A lower bound from overlapping impurity models for a 12-site piece of the triangular lattice in the Hubbard model

The sites, with one orbital each, lie on a triangular grid:

 1   2       3   4
   5   6   7   8
 9  10  11
      12

The 20 nearest-neighbour bonds are 1–2, 3–4, 5–6–7–8, 9–10–11–12, 1–5, 2–5, 2–6, 3–7, 3–8, 4–8, 5–9, 5–10, 6–10, 6–11, 7–11 and 10–12. The Hamiltonian is H = −t Σ hᵢⱼ + U Σ nᵢ↑nᵢ↓, where hᵢⱼ = Σσ (c†ᵢσ cⱼσ + h.c.) hops along a bond. Here t = 1 and U = 2, so energies are in units of t.

We bound E₀, the lowest energy of this finite lattice model with 14 electrons, by writing H as small impurity models plus free electrons.

Bounds are rounded outwards (lower ones down, upper ones up). Gaps and their percentages come from the printed numbers.

The one-electron levels are −3.823, −2.590, −1.762, −0.913, −0.237, 0.382, 1 (twice), 1.235, 1.651, 1.858 and 2.199, so 14 free electrons leave an open shell, with two in the two orbitals at 1. The best determinant found, with Sᶻ = 1, gives −7.972 and a Lanczos vector of spin 1 over 627,264 determinants gives E₀ ≤ −8.476. The difference, 0.504, serves as the correlation energy.

Let P be the spin-summed density matrix of free electrons at a temperature τ. For τ = 1, the best of seven tried for single sites, the chemical potential is 0.74 and the occupations, each rounded from its full value, are 1.98, 1.93, 1.85, 1.68, 1.45, 1.18, 0.87 (×2), 0.76, 0.57, 0.49 and 0.38. In P, site i is tied to just one other orbital, its bath fᵢ ∝ Σ Pᵢⱼcⱼ over j ≠ i. Since 2n↑n↓ = (n − 1)² + (n − 1), we take from H, for each site, the two-orbital piece (nᵢ − 1)² − vΣσ(c†ᵢσfᵢσ + h.c.) + a(nᵢ − 1) + b(Σσ f†ᵢσfᵢσ − 1), with fᵢ normalized. What remains has no interaction, and the lowest energies of all the parts add up to a lower bound, although the fᵢ overlap. A piece's lowest energy is taken over all electron numbers. Below, fᵢ is row i of 100P, rounded and without its smallest entries, for the first of the equivalent sites; v, a and b are tuned; and the slack is the piece's mean in the symmetry-averaged trial state less its bound.

sites | fᵢ ∝ | v | a | b | energy ≥ | slack
1 | 33c₂ + 31c₅ − 9c₆ − 7c₁₀ − 5c₉ + 2c₁₂ | 0.57 | −1.09 | −0.39 | −0.8312 | 0.054
2 | 33c₁ + 31c₆ + 28c₅ − 10c₁₀ − 8c₉ − 5c₁₁ − 4c₇ | 0.61 | −0.84 | −0.47 | −0.8421 | 0.090
3, 8 | 32c₄ + 30c₇ + 29c₈ − 5c₁₁ − 4c₆ | 0.48 | −0.81 | −0.34 | −0.6233 | 0.055
4 | 32c₃ + 32c₈ − 10c₇ − 2c₆ + 2c₁₀ − 2c₁₁ | 0.42 | −0.98 | −0.27 | −0.5694 | 0.064
5 | 33c₉ + 31c₁ + 28c₂ + 27c₁₀ + 25c₆ − 10c₁₁ − 6c₁₂ − 5c₇ | 0.85 | −0.62 | −0.85 | −1.2842 | 0.063
6 | 31c₂ + 30c₇ + 27c₁₁ + 25c₅ + 23c₁₀ − 10c₁₂ − 9c₁ − 9c₉ − 4c₃ − 4c₈ − 2c₄ | 0.71 | −0.8 | −0.6 | −1.0150 | 0.062
7 | 31c₁₁ + 30c₃ + 30c₆ + 30c₈ − 10c₄ − 8c₁₀ − 7c₁₂ − 5c₅ − 4c₂ − 2c₉ | 0.66 | −0.86 | −0.52 | −0.9312 | 0.054
9 | 33c₅ + 33c₁₀ − 9c₆ − 8c₂ − 7c₁₁ − 5c₁ − 5c₁₂ − 2c₇ | 0.49 | −0.91 | −0.34 | −0.6601 | 0.078
10 | 33c₉ + 32c₁₂ + 27c₅ + 26c₁₁ + 23c₆ − 10c₂ − 8c₇ − 7c₁ + 2c₄ | 0.75 | −0.61 | −0.7 | −1.0825 | 0.073
11 | 33c₁₂ + 31c₇ + 27c₆ + 26c₁₀ − 10c₅ − 7c₉ − 5c₂ − 5c₃ − 5c₈ − 2c₄ | 0.72 | −0.73 | −0.63 | −1.0291 | 0.075
12 | 33c₁₁ + 32c₁₀ − 10c₆ − 7c₇ − 6c₅ − 5c₉ + 2c₁ | 0.53 | −1.02 | −0.36 | −0.7491 | 0.054

The 12 pieces add up to at least −10.2405. H's one-body matrix less theirs has eigenvalues e = 0.030, 0.561, 1.231, 1.358, 1.386, 1.389, 1.394, 1.396, 1.410, 1.616, 1.889 and 2.228, and the remainder is Σ e(n − 1) over those orbitals, plus (U/2)(14 − 12) = 2. With 14 electrons Σ e(n − 1) is at least −1.191, so E₀ ≥ 2 − 1.191 − 10.2405 = −9.4315. The 12 pieces' slacks add up to 0.777, which is 81% of the 0.9555 between this and the upper bound.

With P unrounded, τ sets how far the baths reach. A piece can also be a bond with its baths (orthogonalized to it and each other), any one-body terms and tuned shares of U. Each bound is found and verified in about 0.2 s for sites and 1.7 s for bonds, and gaps are shares of the correlation energy.

τ | neighbours' share of Σ Pᵢⱼ², i ≠ j | E₀ ≥ from 12 sites | gap | E₀ ≥ from 20 bonds | gap
0.1 | 74% | −9.767 | 256% | −9.110 | 126%
0.2 | 76% | −9.631 | 229% | −9.095 | 123%
0.3 | 79% | −9.564 | 216% | −9.096 | 123%
0.5 | 85% | −9.478 | 199% | −9.084 | 121%
0.7 | 90% | −9.409 | 185% | −9.073 | 118%
1 | 94% | −9.384 | 180% | −9.091 | 122%
2 | 99% | −9.411 | 186% | −9.159 | 136%

Without baths, the bounds and gaps are −11.717 (643%) for sites, −11.258 (552%) for bonds and −10.099 (322%) for triples. At best, −9.073 ≤ E₀ ≤ −8.476. At other U, the best of those temperatures give:

U | best determinant | E₀ ≤ | τ | E₀ ≥ from sites | gap | τ | E₀ ≥ from bonds | gap
0.5 | −13.8762 | −13.9086 | 0.1 | −14.1536 | 756% | 0.1 | −14.0212 | 348%
1 | −11.885 | −12.015 | 0.7 | −12.517 | 386% | 0.1 | −12.277 | 202%
4 | −1.046 | −2.326 | 2 | −4.076 | 137% | 1 | −3.547 | 95%
8 | 8.867 | 7.641 | 2 | 4.946 | 220% | 2 | 5.851 | 146%